Sturm sequences for seven atoms in a Kerr cavity with five excitations

A boson a and a spin 7/2 have H = Ua†²a² + δa†a + g(a†S⁻ + aS⁺), with a†a + Sᶻ = 3/2. Enclose the two lowest levels E₀ and E₁ for
  (a) U = −1, δ = 8, g = 3
  (b) U = 2, δ = −1, g = 1
  (c) U = −1, δ = −1, g = 1
  (d) U = 2, δ = 1, g = 2

Bounds are rounded outwards (lower ones down, upper ones up), and square roots are rounded up. Percentages come from the rounded numbers as printed, and are rounded up.

(a) In the states with k photons, for k = 0 to 5, H is tridiagonal, and the squared element from k to k + 1 is cₖ = g²(k + 1)(5 − k)(k + 3). The diagonal is d = (0, 8, 14, 18, 20, 20), and c = (135, 288, 405, 432, 315). With √c ≤ (11.7, 17, 20.2, 20.8, 17.8), Gershgorin gives E₀ ≥ −23.2. Gaussian elimination writes H − E as a sum of squares, weighted by the pivots q₀ = d₀ − E and qₖ₊₁ = dₖ₊₁ − E − cₖ/qₖ. By Sylvester's law of inertia, as many are negative as there are levels below E. They are exact fractions, shown rounded:
E | pivots (rounded) | levels below E
−18.8 | 18.80, 19.62, 18.12, 14.45, 8.90, 3.42 | 0
−18.7 | 18.70, 19.48, 17.92, 14.09, 8.05, −0.43 | 1
−8.2 | 8.20, −0.26, 1115.53, 25.84, 11.48, 0.76 | 1
−8.1 | 8.10, −0.57, 530.34, 25.34, 11.05, −0.41 | 2
So −18.8 < E₀ < −18.7 and −8.2 < E₁ < −8.1. E₁ − E₀ is 10.6 to within 1.0%.

(b) The diagonal is d = (0, −1, 2, 9, 20, 35), and c = (15, 32, 45, 48, 35). With √c ≤ (3.9, 5.7, 6.8, 7, 6), Gershgorin gives E₀ ≥ −10.6.
E | pivots (rounded) | levels below E
−7.8 | 7.80, 4.88, 3.24, 2.90, 11.27, 39.70 | 0
−7.7 | 7.70, 4.75, 2.97, 1.53, −3.72, 52.11 | 1
−1.2 | 1.20, −12.30, 5.80, 2.44, 1.56, 13.71 | 1
−1.1 | 1.10, −13.54, 5.46, 1.86, −4.65, 43.63 | 2
So −7.8 < E₀ < −7.7 and −1.2 < E₁ < −1.1. E₁ − E₀ is 6.6 to within 1.6%.

(c) The diagonal is d = (0, −1, −4, −9, −16, −25), and c = (15, 32, 45, 48, 35). With √c ≤ (3.9, 5.7, 6.8, 7, 6), Gershgorin gives E₀ ≥ −31.
E | pivots (rounded) | levels below E
−28.6 | 28.60, 27.08, 23.42, 17.68, 9.88, 0.06 | 0
−28.5 | 28.50, 26.97, 23.31, 17.57, 9.77, −0.08 | 1
−18.6 | 18.60, 16.79, 12.69, 6.06, −5.33, 0.17 | 1
−18.5 | 18.50, 16.69, 12.58, 5.92, −5.60, −0.25 | 2
So −28.6 < E₀ < −28.5 and −18.6 < E₁ < −18.5. E₁ − E₀ is 10 to within 1.0%.

(d) The diagonal is d = (0, 1, 6, 15, 28, 45), and c = (60, 128, 180, 192, 140). With √c ≤ (7.8, 11.4, 13.5, 13.9, 11.9), Gershgorin gives E₀ ≥ −18.9.
E | pivots (rounded) | levels below E
−13.8 | 13.80, 10.45, 7.55, 4.97, 3.17, 14.69 | 0
−13.7 | 13.70, 10.32, 7.30, 4.03, −5.90, 82.44 | 1
−2.9 | 2.90, −16.79, 16.52, 7.01, 3.50, 7.87 | 1
−2.8 | 2.80, −17.63, 16.06, 6.59, 1.68, −35.69 | 2
So −13.8 < E₀ < −13.7 and −2.9 < E₁ < −2.8. E₁ − E₀ is 10.9 to within 1.0%.